Ground state of 6 particles with the Riesz repulsion 1/r² in a 2D harmonic trap

6 identical classical particles move in 2 dimensions, each with the energy U = ρ²/2 at distance ρ from the centre. Each of the 15 pairs adds v = 1/r², with r the straight-line distance. Enclose the lowest energy E₀ over all configurations.

Bounds, including the cost of any other n, are rounded outwards (lower ones down, upper ones up) after allowing for numerical error, which can move even a round value. Gaps come from the printed bounds.

The tangent in r² at r = 1.87 gives v ≥ 0.57193 − 0.081778r² (rounded outwards). As Σ_pairs r² ≤ 6 Σρ², each particle is left with U − 0.490668ρ² ≥ 0, and E₀ ≥ 8.57. A regular 6-gon at ρ = 1.31 has the distances 1.31, 2.269, 2.62. Unrounded, they give v = 0.58272, 0.19424, 0.14568, with U = 0.85805, so E₀ ≤ 10.248.

The best of 600 numerical descents (5 mirror lines), with its particles grouped by ρ, and with distances and energies from the unrounded positions:
particles | ρ | azimuths φ (°) | nearest r | ΣU | Σv within
1 | 0 | – | 1.414 | 0 | 0
5 | 1.414 | 0 72 144 216 288 | 1.414 | 5.00000 | 2.50000
Pairs between rows add 2.50000. The total, verified and rounded up, gives E₀ ≤ 10.00001.

Let K(x, x′) = Σ_m K_m(ρ, ρ′) cos m(φ − φ′). If each K_m is a positive semidefinite form in a few functions of ρ, then Σ_ij K, with i = j included, is a sum of squares. Subtracting it and sharing the one-body terms among the pairs gives E₀ ≥ 15 min [v − 2K(x, x′) + W(x) + W(x′)] with W = [U − K(x, x)]/5. With functions adapted to the trial configuration above, a semidefinite program picks K at sampled positions, and the minimum is then bounded rigorously on small cells, and far out by the growth of U. Its dual, the relaxed optimum, is a pair distribution that no configuration need have. The table gives its (uncertified) particle count and mean ρ in zones cut midway between the rows above. Gaps are relative to 6a|v′(a)| = 6.04, with a = 1.41 the median nearest distance.
functions for m = 0, 1, … | relaxed optimum | lower bound | gap | seconds
2 1 1 | 0.57 at 0.1, 5.43 at 1.24 | 9.205 | 13% | 5.5
3 1 1 1 | 0.44 at 0.55, 5.56 at 1.2 | 9.303 | 12% | 5.8
4 2 2 2 1 1 | 1 at ≈0, 5 at 1.41 | 9.99956 | 0.0075% | 6.7

A harmonic costs nothing on a thin ring where its own sum vanishes. On the trial's largest row, the unrounded angles give Σ_ij cos m(φ − φ′) = 0, 0, 0, 0, 25 for m = 1 to 5. Most of the best kernel's gap of 0.00045 is lost in passing from sampled positions to whole cells.

The number n of particles with ρ < 0.6875 is 1 in the trial and 1 in the best kernel's relaxed optimum. Once n is fixed, pairs with two, one or no particles there can have separate minima. For n = 1 a new kernel gives 5 × 0.67334123 + 10 × 0.66328101 ≥ 9.99951. One more kernel is made for n = 0 and one for n = 2 to 6 together (20 s in all), and each n takes the best bound from any kernel, the earlier ones included:
n | E, at least
0 | 10.04915
1 | 9.99956
2 | 10.13294
3 | 10.36373
4 to 6 | 10.53481
Every ground state thus has n = 1, and any other n costs at least 0.049 more. In all, 9.99956 ≤ E₀ ≤ 10.00001, a gap of 0.0075% against the tangent's 24%.